Rydberg blockade on a 9-site patch of the honeycomb lattice, at detuning Δ = 0.5

9 atoms sit on a triangular grid of spacing 1 (dots are empty):
 .   .   1   .
   2   3   .
 4   .   5   6
   7   8   .
 .   .   9   .
A radius of 2.3 blockades 26 pairs. No such pair may be doubly excited. In units of half the Rabi frequency, H = −Σ σˣᵢ − Δk on the allowed configurations, where k counts excited atoms and Δ = 0.5. Bound the lowest energy E₀.

Bounds, including those on Hψ/ψ, ⟨k⟩ and the cliques' levels, are rounded outwards (lower ones down, upper ones up). Widths come from the printed bounds.

Keeping the blockade only inside the cliques {1}, {2,3,4,5,7,8}, {6,9} enlarges the space, which can only lower the energy. Each clique is then a superatom whose drive grows as √size, with lowest level −(0.5 + √(0.25 + 4×6))/2 > −2.713, −(0.5 + √(0.25 + 4×2))/2 > −1.687 and −(0.5 + √(0.25 + 4×1))/2 > −1.281, so E₀ ≥ −2.713 − 1.687 − 1.281 = −5.681.

Off-diagonal elements are ≤ 0, so E₀ ≥ min Hψ/ψ for any ψ > 0 (Barta). The N(k) configurations with k excitations leave at most F(k) atoms free to be excited. Take ψ = 0.67ᵏ. Then Hψ/ψ (last column) is lowest for an excited set that leaves the most free:
k | N | such a set | its free atoms | F | −k/0.67 − 0.5k − 0.67F ≥
0 | 1 | {} | {1…9} | 9 | −6.03
1 | 9 | {1} | {4,7,8,9} | 4 | −4.68
2 | 10 | {1,4} | {9} | 1 | −4.66
3 | 1 | {1,4,9} | {} | 0 | −5.98
So this ψ gives E₀ ≥ −6.03. From above, ψ = 0.55ᵏ weights the rows by N×0.3025ᵏ ≈ 1, 2.72, 0.915, 0.0277. The unrounded weights give ⟨k⟩ ≥ 0.99366, so E₀ ≤ −(0.5 + 2/0.55)⟨k⟩ ≤ −4.11.

Now let ψ be any function of k. Barta gives E₀ ≥ −4.94 if every ratio r(k) = ψ(k+1)/ψ(k) has F(k)r(k) ≤ 4.94 − 0.5k − k/r(k−1). Rounding each down:
  r(0) = 4.94/9 → 0.548
  r(1) = (4.94 − 0.5 − 1/0.548)/4 → 0.653
  r(2) = (4.94 − 1 − 2/0.653)/1 → 0.877
and finally 4.94 − 1.5 − 3/0.877 ≈ 0.019 ≥ 0. This is a tridiagonal eigenproblem with squared off-diagonals (k+1)F(k) = 9, 8, 3. Rayleigh's upper bound replaces F(k) by its mean (k+1)N(k+1)/N(k), giving 9, 2²×10/9 ≈ 4.44, 3²×1/10 ≈ 0.900.

Or each excited atom brings its own factor:
atoms | neighbours | factor | true occupation ≈
1, 9 | 1: {2,3,5,6} | 0.89 | 0.34
4 | 4: {2,3,5,7,8} | 0.82 | 0.30
6 | 6: {1,3,5,8,9} | 0.61 | 0.09
2, 7 | 2: {1,3,4,5,7,8} | 0.43 | 0.06
3, 8 | 3: {1,2,4…8} | 0.35 | 0.04
5 | 5: {1,2,3,4,6,7,8,9} | 0.22 | 0.01
Of the 21 configurations, none is worse than the first of these three:
  {5} excited, none free: −0.5 − 1/0.22 ≥ −5.046
  none excited, all free: −2×0.89 − 2×0.43 − 2×0.35 − 0.82 − 0.22 − 0.61 ≥ −4.990
  {1,8} excited, none free: −1 − 1/0.89 − 1/0.35 ≥ −4.981
So E₀ ≥ −5.046, against −6.03 with one factor.

Barta's and Rayleigh's bounds, each optimized separately, with parameters counted after symmetry and widths relative to the 2.88385 that driving provably gains below −1.5:
  ψ(k), from the two tridiagonal eigenvalues (3 parameters): [−4.9357, −4.1968], 26%
  a factor per excited atom (6 parameters): [−4.9796, −4.3568], 22%
  × a function of k (8 parameters): [−4.4669, −4.3800], 3.0%
  × a factor per free atom (12 parameters): [−4.4026, −4.3830], 0.68%
  × pair factors at distance 2 in the blockade graph (13 parameters): [−4.38386, −4.38385], <0.001%
  eigenvector (all 21 configurations): [−4.38386, −4.38385]

Eigenvectors also give E₀ ≥ −4.0833 at Δ = 0.25 and −4.73 at 0.75. By concavity in Δ, the ground state's ⟨k⟩ lies between 4(4.38385 − 4.0833) = 1.2022 and 4(4.73 − 4.38385) = 1.3846.